The scattering length of the finite-range potential 1/r + 6r² in the s wave, bounded by its Born series

In the continuum in three dimensions, H = −∇² + g v(r) (ħ = 1, mass ½), with v(r) = 1/r + 6r² for r < 1 and v = 0 beyond. At zero energy and ℓ = 0 the radial function R approaches 1 − a/r. How tightly do N Born terms confine a at g = −0.4 and g = 1.5, and what changes with ℓ = 1?

Bounds are rounded outwards (lower ones down, upper ones up), as is the limit on the eigenvalues x, but coefficients in formulas go to the nearest. Percentages, except shares of μ, come from the printed numbers.

Expand R = Σ(−g)ⁿfₙ from the free solution f₀ = 1. Later orders are bounded and solve −fₙ₊₁″ − 2fₙ₊₁′/r = v fₙ with fₙ₊₁′(1) = −fₙ₊₁(1). Then a = m₀g − m₁g² + m₂g³ − …, with mₙ = fₙ₊₁(1).

v f₀ = 1/r + 6r²
f₁ = 5/2 − r/2 − 3r⁴/10
m₀ = 17/10 = 1.7
v f₁ = 5/(2r) − 1/2 + 15r² − 33r³/10 − 9r⁶/5
f₂ = 1023/200 − 5r/4 + r²/12 − 3r⁴/4 + 11r⁵/100 + r⁸/40
m₁ = 10/3 ≈ 3.333333
v f₂ = 1023/(200r) − 5/4 + r/12 + 3069r²/100 − 33r³/4 + 61r⁴/100 − 9r⁶/2 + 137r⁷/200 + 3r¹⁰/20
f₃ = 7321/720 − 1023r/400 + 5r²/24 − r³/144 − 3069r⁴/2000 + 11r⁵/40 − 61r⁶/4200 + r⁸/16 − 137r⁹/18000 − r¹²/1040
m₂ = 3599149/546000 ≈ 6.591848
m₃ ≈ 13.04628, m₄ ≈ 25.82283, m₅ ≈ 51.11223

These are moments of a positive measure μ on the eigenvalues x of the Birman–Schwinger kernel K = √v (−∇²)⁻¹ √v, and a = ∫ g dμ/(1 + gx). Here Tr K = 5/2 = 2.5 and Tr K² = 199/50 = 3.98, which exceeds each x², so 0 < x < 1/0.5. For g > −0.5, Jensen's inequality for dμ shows that (17g/10)/(1 + 100g/51) is below a for repulsion and above it for attraction. For x dμ it gives a ≤ 17g/10 − (10g²/3)/(1 + 1.97755g). For (1 − 0.5x)dμ, whose mean is (m₁ − 0.5m₂)/(m₀ − 0.5m₁) = 40851/36400, it gives a ≥ (7280g/95847)/(1 + 40851g/36400) + 1.62405g/(1 + 2g). With m₀m₂ − m₁² = 1556599/16380000, m₀m₃ − m₁m₂ = 14836519/72072000 and m₁m₃ − m₂² ≈ 0.035155, the two-point Gauss rule sharpens the first formula to (17g/10 + 0.349241g²)/(1 + 2.16622g + 0.369933g²). Decimals are shown rounded, while these formulas, the Born sums and the bounds use unrounded ones. The tables use such rules for N moments, fixing nodes at the ends of the range as needed (Radau, Lobatto), and gaps are relative to a as found by direct integration.

At g = −0.4 the sector has no bound state, since 0.4 < 0.5:
N | Born sum | lower | upper | gap
1 | −0.6800 | −3.40 | −0.68 | 84%
2 | −1.213 | −3.35 | −3.152 | 6.1%
3 | −1.635 | −3.304 | −3.2320 | 2.2%
4 | −1.969 | −3.257 | −3.238804 | 0.56%
5 | −2.234 | −3.23914 | −3.2388723 | 0.0083%
Direct integration (uncertified) gives −3.2388744, so the four-term sum misses by 39% and the Gauss rule by 0.0022%.

At g = 1.5 the series diverges, its radius being below m₀/m₁ ≈ 0.5100:
N | Born sum | lower | upper | gap
1 | 2.550 | 0.637 | 2.55 | 291%
2 | −4.950 | 0.6470 | 0.675 | 4.3%
3 | 17.30 | 0.6514 | 0.6591 | 1.2%
4 | −48.75 | 0.656435 | 0.6582 | 0.27%
5 | 147.3 | 0.656453 | 0.6565051 | 0.0079%
6 | −434.9 | 0.65649837 | 0.6565032 | 0.00074%
Direct integration (uncertified) gives 0.65649852, so the upper bound has 96% of the slack at N = 4. The hard sphere's a ≤ 1 beats the upper bound up to N = 1.

With ℓ = 1, R approaches r − a/r², R/r = Σ(−g)ⁿfₙ, f₀ = 1 and −fₙ₊₁″ − 4fₙ₊₁′/r = v fₙ with fₙ₊₁′(1) = −3fₙ₊₁(1):
v f₀ = 1/r + 6r²
f₁ = 5/6 − r/4 − 3r⁴/14
m₀ = 31/84 ≈ 0.3690476
v f₁ = 5/(6r) − 1/4 + 5r² − 12r³/7 − 9r⁶/7
f₂ = 611/1260 − 5r/24 + r²/40 − 5r⁴/28 + 3r⁵/70 + 9r⁸/616
m₁ = 5003/27720 ≈ 0.1804834
v f₂ = 611/(1260r) − 5/24 + r/40 + 611r²/210 − 10r³/7 + 27r⁴/140 − 15r⁶/14 + 837r⁷/3080 + 27r¹⁰/308
f₃ = 3863/15120 − 611r/5040 + r²/48 − r³/720 − 611r⁴/5880 + r⁵/28 − r⁶/280 + 15r⁸/1232 − 31r⁹/12320 − 3r¹²/6160
m₂ = 212141/2328480 ≈ 0.09110707
v f₃ = 3863/(15120r) − 611/5040 + r/48 + 2573r²/1680 − 611r³/735 + 9r⁴/56 − r⁵/84 − 611r⁶/980 + 279r⁷/1232 − 59r⁸/2464 + 45r¹⁰/616 − 6r¹¹/385 − 9r¹⁴/3080
f₄ = 4856491/37065600 − 3863r/60480 + 611r²/50400 − r³/864 − 2573r⁴/47040 + 611r⁵/29400 − r⁶/336 + r⁷/5880 + 611r⁸/86240 − 31r⁹/14784 + 59r¹⁰/320320 − r¹²/2464 + 3r¹³/40040 + 9r¹⁶/936320
m₃ ≈ 0.04624643
Now Tr K = 5/6 ≈ 0.83333 and Tr K² = 347/1260 ≈ 0.27540, so 0 < x < 1/1.9. For g > −1.9, 0.0563905g/(1 + 171841g/608412) + 0.312657g/(1 + 10g/19) ≤ a ≤ 31g/84 − (5003g²/27720)/(1 + 212141g/420252). At g = −0.4 that is −0.183843 ≤ a ≤ −0.183802, around the integrated −0.183813216, a gap of 0.022% instead of 2.2%. The Gauss rule (31g/84 + 0.0390678g²)/(1 + 0.594913g + 0.0440724g²) gives a ≤ −0.183813153. Numerically, the largest x is 1/1.967 instead of 1/0.5052, and its share of μ 95% instead of 99%.